Stability against breakup of charges (−1, −1, +1, +2, −2) of masses (5, 5, 3, 1.5, 1)

Five point charges move in continuous three-dimensional space, with H = Σ pᵢ²/2mᵢ + Σᵢ<ⱼ qᵢqⱼ/rᵢⱼ and ħ = 1. Particles 1 to 5 have charges −1, −1, +1, +2, −2 and masses 5, 5, 3, 1.5, 1. E is the bottom of the spectrum, at zero total momentum, with identical particles symmetric in space. Labels such as 13 name groups of particles. Is there a bound state, and by how much?

All bounds are rounded outwards (lower ones down, upper ones up). Percentages come from the printed numbers and, except the first trial function's, are rounded down.

By the HVZ theorem the continuum starts at the lowest breakup into two fragments. A trial energy proves binding only against lower bounds on those. A fragment with no attraction counts as 0, and a pair with attraction −g/r and ν = 1/mᵢ + 1/mⱼ has −g²/(2ν). Triples are bounded below by a verified local energy (Barta) or by their pairs, and quadruples by a splitting into triples. Upper bounds come from Gaussians or from their own breakups. Rounded outwards:
13, 23: g = 1, ν = 8/15, energy −0.9375
14, 24: g = 2, ν = 13/15, energy [−2.3077, −2.3076]
35: g = 2, ν = 4/3, energy −1.5
45: g = 4, ν = 5/3, energy −4.8
123: [−0.9962, −0.9887], at least 5.4% below its pair 13
124: [−3.5887, −3.5820], at least 55% below its pair 14
134, 234: [−2.3109, −2.3076], not shown to be below its pair 14
135, 235: [−1.5039, −1.5000], not shown to be below its pair 35
145, 245: [−4.8217, −4.8097], at least 0.20% below its pair 45
345: [−4.8062, −4.8000], not shown to be below its pair 45
1234: [−4.0132, −3.6157]
1235: [−1.7387, −1.5000]
1245: [−5.1625, −4.8097]
1345, 2345: [−6.0708, −5.7375]

The breakups, up to symmetry, are:
fragments | their charges | energy
123 + 45 | −1, 0 | [−5.7962, −5.7887]
145 + 23 | −1, 0 | [−5.7592, −5.7472]
1345 + 2 | 0, −1 | [−6.0708, −5.7375]
124 + 35 | 0, −1 | [−5.0887, −5.0820]
1245 + 3 | −2, +1 | [−5.1625, −4.8097]
345 + 12 | +1, −2 | [−4.8062, −4.8000]
135 + 24 | −2, +1 | [−3.8116, −3.8076]
1234 + 5 | +1, −2 | [−4.0132, −3.6157]
134 + 25 | +2, −3 | [−2.3109, −2.3076]
1235 + 4 | −3, +2 | [−1.7387, −1.5000]
125 + 34 | −4, +3 | 0
The threshold is in [−6.0708, −5.7887].

A first trial function is exp(−Σ aᵢⱼrᵢⱼ²), with a₁₃ = a₂₃ = 0.41, a₁₄ = a₂₄ = 0.010, a₃₅ = 0.0044, a₄₅ = 1.6 and the rest zero. Its kinetic energy is (3/2)Σaν ≈ (3/2)(2 × 0.41 × 8/15 + 2 × 0.010 × 13/15 + 0.0044 × 4/3 + 1.6 × 5/3) ≈ 4.69. Each ⟨1/r⟩ is √(8/(πΩ)), where Ω is the pair's resistance in a network of conductances aᵢⱼ: Ω₁₂ = 4.762, Ω₁₃ = Ω₂₃ = 2.405, Ω₁₄ = Ω₂₄ = 42.23, Ω₁₅ = Ω₂₅ = 42.63, Ω₃₄ = 41.82, Ω₃₅ = 42.21, Ω₄₅ = 0.6236. The potential energy is 0.7313 − 2 × 1.029 − 4 × 0.2456 + 4 × 0.2444 + 2 × 0.2468 − 2 × 0.2456 − 4 × 2.021 ≈ −9.41. The total, about −4.72, is 22% short of −6.0708.

Sums of such Gaussians, symmetrized and with every aᵢⱼ locally optimized as a random search adds terms, under a growing cap on their widths, give in ball arithmetic the upper bounds U. Margins are relative, and rounded down.
Gaussians | U | margin below −6.0708 | below −5.7887 (no proof) | seconds
1 | −4.89 | −19.5% | −15.6% | 0.05
4 | −5.68 | −6.44% | −1.88% | 0.3
12 | −5.77 | −4.96% | −0.324% | 0.7
35 | −5.7865 | −4.69% | −0.0381% | 1.6
100 | −5.9014 | −2.80% | 1.94% | 5.1
300 | −5.9076 | −2.69% | 2.05% | 27

The best U is 0.12 below the fragments' own upper bound, but two upper bounds prove nothing. Binding stays unproved until 1345 + 2 can be shown to lie above −5.9076. A separate splitting of H into triples gives E ≥ −7.581, so the binding energy is at most 1.80.

In the last trial state (⟨1/r⟩ is rounded so as to raise the energy, and ⟨r⟩ is uncertified):
pairs | qᵢqⱼ | ⟨1/r⟩ | ⟨r⟩ | ⟨r⟩ of the pair alone
12 | +1 | 0.85099 | 1.52 | –
13, 23 | −1 | 1.3753 | 1.13 | 0.800
14, 24 | −2 | 1.1628 | 1.44 | 0.650
15, 25 | +2 | 0.84973 | 1.61 | –
34 | +2 | 0.89182 | 1.52 | –
35 | −2 | 0.95816 | 1.55 | 1.00
45 | −4 | 2.1326 | 0.733 | 0.625